Making a bootstrap see the offset charge of a Cooper-pair box with Josephson energy −3 cos φ + 2 cos 4φ

An island has H = 4(n − g)² + V in units of e²/2C, with V = −3 cos φ + 2 cos 4φ and offset charge g = 0.3. The phase has period 2π, and n = −i d/dφ counts Cooper pairs, with no cut-off. Bound the ground energy E₀.

Bounds, including those on the charging energy, ε and the shift, are rounded outwards (lower ones down, upper ones up). Gaps and percentages come from the printed numbers.

The charging energy is 4n² − 2.4n + 0.36. With u = exp(iφ), n − g has the same commutators as n, so squares alone can't prove more than the ground energy at g = 0. But charges are integers, which makes P = n(n − 1) nonnegative.

Subtracting
  0.2n(n − 1)
leaves the charging energy 3.8n² − 2.2n + 0.36, which is at least 0.0415 for all real n. Its offset can only raise the energy, so E₀ ≥ 0.0415 + min ε, where ε is the local energy of any exp F under 3.8n² + V. Take
  F = 0.38 cos φ − 0.03 cos 4φ
  ∂F = −0.38 sin φ + 0.12 sin 4φ
  ε = −0.30172 − 1.556 cos φ + 0.27436 cos 2φ + 0.17328 cos 3φ + 0.176 cos 4φ − 0.17328 cos 5φ + 0.02736 cos 8φ
A sum of squares proves ε ≥ −1.61, so E₀ ≥ −1.5685. With more harmonics,
  F = 0.67 cos φ − 0.05 cos 2φ − 0.03 cos 4φ
  ε = −0.89927 − 0.1994 cos φ + 0.04731 cos 2φ + 0.05092 cos 3φ + 0.195 cos 4φ − 0.30552 cos 5φ + 0.0456 cos 6φ + 0.02736 cos 8φ
Now ε ≥ −1.34, so E₀ ≥ −1.2985. On the charge states −1, 0, 1, 2,
  H = [6.76, −1.5, 0, 0; −1.5, 0.36, −1.5, 0; 0, −1.5, 1.96, −1.5; 0, 0, −1.5, 11.56],
and the vector (0.2, 1, 0.58, 0.07) gives E₀ ≤ −0.807.

Level L imposes ⟨O†O⟩ ≥ 0 on products of up to L of V's exponentials, or up to L − 1 and one charge, and ⟨O†PO⟩ ≥ 0 on products of up to L − 1. The duals are checked exactly. The gap is the distance to the best upper bound, relative to the shift E₀(g) − E₀(0) ≈ 0.126.

L | free moments | lower bound without P | with P | gap | seconds
1 | 10 | −1.64 | −1.64 | 6.3 | 0.02
2 | 32 | −0.969 | −0.858 | 0.13 | 0.06
3 | 56 | −0.967131 | −0.841295 | 3.9×10⁻⁴ | 0.3
4 | 80 | −0.96713006 | −0.84124584 | 2.4×10⁻⁷ | 0.9

A trial state with |n| ≤ 30 gives E₀ ≤ −0.84124581. At g = 0, the last bound without P and a similar trial state put E₀(0) in [−0.96713006, −0.96713005], so the shift lies in [0.12588421, 0.12588425]. At level 2 the heaviest term with P is about 1.7 O†PO, with O ≈ 1 − 0.1u − 0.2u⁻¹, rounded to tenths and without any smaller terms.

kept at level 3 (selected cases) | lower bound | part of the full gain
no P | −0.9672 | 0%
only ⟨P⟩ ≥ 0 | −0.9596 | 6.0%
⟨O†PO⟩ with up to one exponential | −0.8551 | 89.0%
everything | −0.8413 | 100%

The last optimum without P has ⟨n⟩ = g and ⟨n(n − 1)⟩ = −0.035, which no integer charge allows.

As the offset varies:

g | E₀, from level 3 and a trial state
0.1 | [−0.950159, −0.950124]
0.2 | [−0.903595, −0.903550]
0.4 | [−0.786229, −0.786187]
0.5 | [−0.763885, −0.763852]